Intensity-dependent Rabi model with a Kerr term: fourth level of a sector

A doublet (σz = ±1, σ₊ = σ₋† = |↑⟩⟨↓|) couples to an untruncated oscillator a. In units of a's quantum,
H = a†a + 0.1σz + 0.05a†²a² + 0.2(a√(a†a) + √(a†a)a†)(σ₊ + σ₋).
Enclose the fourth-lowest eigenvalue E among the states that H connects to |0,↓⟩ (no quanta).

Bounds are rounded outwards (lower ones down, upper ones up). Gaps come from the printed numbers.

a√(a†a)σ₊ annihilates |0,↓⟩, and √(a†a)a†σ₊ and √(a†a)a†σ₋ alternately generate |0,↓⟩, |1,↑⟩, |2,↓⟩, |3,↑⟩, |4,↓⟩, …. In this chain d(n) = ⟨n|H|n⟩ and β(n) = ⟨n−1|H|n⟩², counting sites from 0.
|2j,↓⟩: d(2j) = 2j − 0.1 + 0.05(2j)(2j−1) = 0.2j² + 1.9j − 0.1, β(2j) = 0.04(2j)².
|2j+1,↑⟩: d(2j+1) = (2j+1) + 0.1 + 0.05(2j+1)(2j) = 0.2j² + 2.1j + 1.1, β(2j+1) = 0.04(2j+1)².
Thus d = −0.1, 1.1, 2, 3.4, 4.5, 6.1, 7.4, 9.2, … and β = 0, 0.04, 0.16, 0.36, 0.64, 1, 1.44, 1.96, ….

For any weight q > 0, a link can lower the energy by at most qψ(n)² + (β/q)ψ(n−1)², by a completed square. So H ≥ diag R, with R(n) = d(n) − q(n) − β(n+1)/q(n+1) and q(0) = 0. For the tail, q(2j) = 0.4(2j) and q(2j+1) = 0.4(2j+1) give
R(2j) = 0.2j² + 1.9j − 0.1 − 0.4(2j) − 0.1(2j+1) = 0.2j² + 0.9j − 0.2,
R(2j+1) = 0.2j² + 2.1j + 1.1 − 0.4(2j+1) − 0.1(2j+2) = 0.2j² + 1.1j + 0.5.
Beyond site 7, R(n) ≥ R(8) = 6.6 ≥ x = 3.111, so there the pivots of H − x, eliminated inwards by p(n) = d(n) − x − β(n+1)/p(n+1), are at least q(n). From q(8) = 3.2, rounding down:
p(7): 6.089 − 2.56/3.2 → 5.289
p(6): 4.289 − 1.96/5.289 → 3.918
p(5): 2.989 − 1.44/3.918 → 2.621
p(4): 1.389 − 1/2.621 → 1.007
p(3): 0.289 − 0.64/1.007 → −0.347
p(2): −1.111 + 0.36/0.347 → −0.074
p(1): −2.011 + 0.16/0.074 → 0.151
p(0): −3.211 − 0.04/0.151 → −3.476
With three negative pivots, Sylvester's law of inertia allows at most three levels below x, so E ≥ 3.111.

Cutting the chain after site 7 can only raise each level (Ritz). At x = 3.113, rounding up:
p(7): 6.087 → 6.087
p(6): 4.287 − 1.96/6.087 → 3.966
p(5): 2.987 − 1.44/3.966 → 2.624
p(4): 1.387 − 1/2.624 → 1.006
p(3): 0.287 − 0.64/1.006 → −0.349
p(2): −1.113 + 0.36/0.349 → −0.081
p(1): −2.013 + 0.16/0.081 → −0.037
p(0): −3.213 + 0.04/0.037 → −2.131
Four are negative, so E < 3.113.

Likewise, with more digits and enough sites to converge, for levels 1 to 5:
level | uncoupled | lower | upper
1 | −0.1 | −0.1347 | −0.1346
2 | 1.1 | 0.9567 | 0.9568
3 | 2 | 1.9076 | 1.9077
4 | 3.4 | 3.1125 | 3.1126
5 | 4.5 | 4.3914 | 4.3915
Levels 2 and 3 stay at least 0.950 apart.

Levels 3 to 5 have the mean spacing D ≈ 1.24. Each row is a separate certificate, whose pivots keep more digits than the worked ones.
last site kept | lower (pivots) | upper (chain cut there) | gap/D | time
3 | 2.40 (tail) | 3.63 | 0.99 | 4 ms
4 | 3.07 | 3.22 | 0.12 | 3 ms
5 | 3.101 | 3.127 | 0.021 | 4 ms
7 | 3.11243 | 3.11264 | 1.7e-4 | 4 ms
8 | 3.112543 | 3.112555 | 9.7e-6 | 4 ms
10 | 3.112550476 | 3.112550495 | 1.5e-8 | 4 ms
(tail): set by the least R further out.

The uncertified eigenvector's largest weights are 48% on |3,↑⟩, 30% on |4,↓⟩ and 16% on |2,↓⟩, with ⟨a†a⟩ ≈ 3.23 and ⟨σz⟩ ≈ 0.061.